Stark shift of methylarsine at 150 kV/cm

Treat methylarsine (SMILES C[AsH2]) as a rigid rotor with principal axes a, b and c, ignoring nuclear spin. Its calculated dipole (B3LYP/def2-SVPD) is 0.81 D along the a axis and 0.21 D along the c axis. With no angular momentum about the field, a state is a function of the field's direction n = (x, y, z) in the frame (a, b, c). In GHz, with its rounded rotational constants, a coupling of 0.5034 per D·kV/cm and L = −i n×∇ on the unit sphere,

H = 64.4 L_x² + 8.681 L_y² + 8.645 L_z² − 61.2x − 15.9z.

Bound its lowest eigenvalue E, and how well 150 kV/cm orients the dipole. All claims are about this model, not about experiment.

Bounds, including derived ones and any figure marked "at least", are rounded outwards (lower ones down, upper ones up), and the field term's minimum is rounded down. Gaps and percentages come from the printed bounds.

The field term alone gives E ≥ −63.2318. To use the kinetic energy, take Barta's bound E ≥ min Hψ/ψ with ψ = exp(k·n). The linear part of this local energy is (17.326k_x − 61.2)x + (73.081k_z − 15.9)z, when k_y = 0, and the rest is −64.4(n×k)_x² − 8.681(n×k)_y² − 8.645(n×k)_z². Cancelling the linear part, with k ≈ (3.53, 0, 0.218), proves E ≥ −111.0, worse than before. The better choice k = (1.6, 0, 0.17) has

Hψ/ψ ≈ −33.478x − 3.476z − 0.251x² + 4.722xz − 23.992y² − 22.223z².

Add 24(x² + y² + z² − 1), which is zero, and complete the squares:

23.75(x + 0.09942z − 0.7048)² + 0.00764y² + 1.542(z − 0.04789)² − 35.802.

Done in exact fractions, this gives E ≥ −35.81.

From above, k = (1.84, 0, 0.18) has |⟨n⟩| = coth 2|k| − 1/(2|k|) = 0.730781, with |k| = 1.84878, and energy (0.730781/1.84878)(8.663·1.84² + 36.5405·0.18² − 61.2·1.84 − 15.9·0.18). Hence E ≤ −33.58.

For a convergent ladder, keep the spherical harmonics up to J, and within the rest replace the field term by its minimum, about −63.2318. That lowers H and leaves only shell J + 1 coupled; higher shells lie above 8.645(J + 2)(J + 3) − 63.2318. At J = 0 the coupled levels solve E = −61.2²/[3(−45.91 − E)] − 15.9²/[3(9.85 − E)], the rest of shell 1 lies at 9.81, and the bound is the least of all these.

J | lower | Ritz (upper) | gap/|E| | time
0 | −66 | 0 | 196% | 5 ms
1 | −44 | −28 | 47% | 8 ms
2 | −34.14 | −33.24 | 2.7% | 5 ms
3 | −33.731 | −33.706 | 0.074% | 6 ms
4 | −33.72349 | −33.72314 | 0.0010% | 7 ms
5 | −33.723419 | −33.723416 | 8.9×10⁻⁶% | 8 ms

So the exponentials miss E by 6.2% from below and 0.43% from above, and the ladder passes them at J = 2 and J = 3. Second-order perturbation theory, −(61.2²/17.326 + 15.9²/73.081)/3 = −73.2, is too low by at least 39. Harmonic libration about the field, with quanta 33.13 and 39.23, gives half their sum less 63.2318, or −27.05, too high by at least 6.6. Taken alone, the dipole along a gives [−33.157, −33.156] and the dipole along c gives [−1.1431, −1.1430]; their sum is too low by at least 0.57.

E is concave in the field, and its slope against the relative field is −√(61.2² + 15.9²)⟨cos⟩, for the angle between dipole and field. At 148.5 and 151.5 kV/cm it is at least −33.2676 and −34.18012, against at most −33.72341 midway. So (−33.2676 + 33.72341)/0.01 ≤ √(61.2² + 15.9²)⟨cos⟩ ≤ (−33.72341 + 34.18012)/0.01, and for methylarsine ⟨cos⟩ lies in [0.7208, 0.7223]. The last Ritz state has ⟨n⟩ = (0.727, 0, 0.071), uncertified, for a dipole along (0.968, 0, 0.251). The next eigenvalue of this H, 17.326 above E without a field, lies in [19.72612, 19.72630] by the last row's matrices, which is 53.4495 to 53.4498 above it.

Gaps and ratios use the printed bounds unless stated. Intermediate decimals and uncertified values are each rounded from full precision. The comparisons with E use the table's best bounds, which are tighter than the worked exponentials'.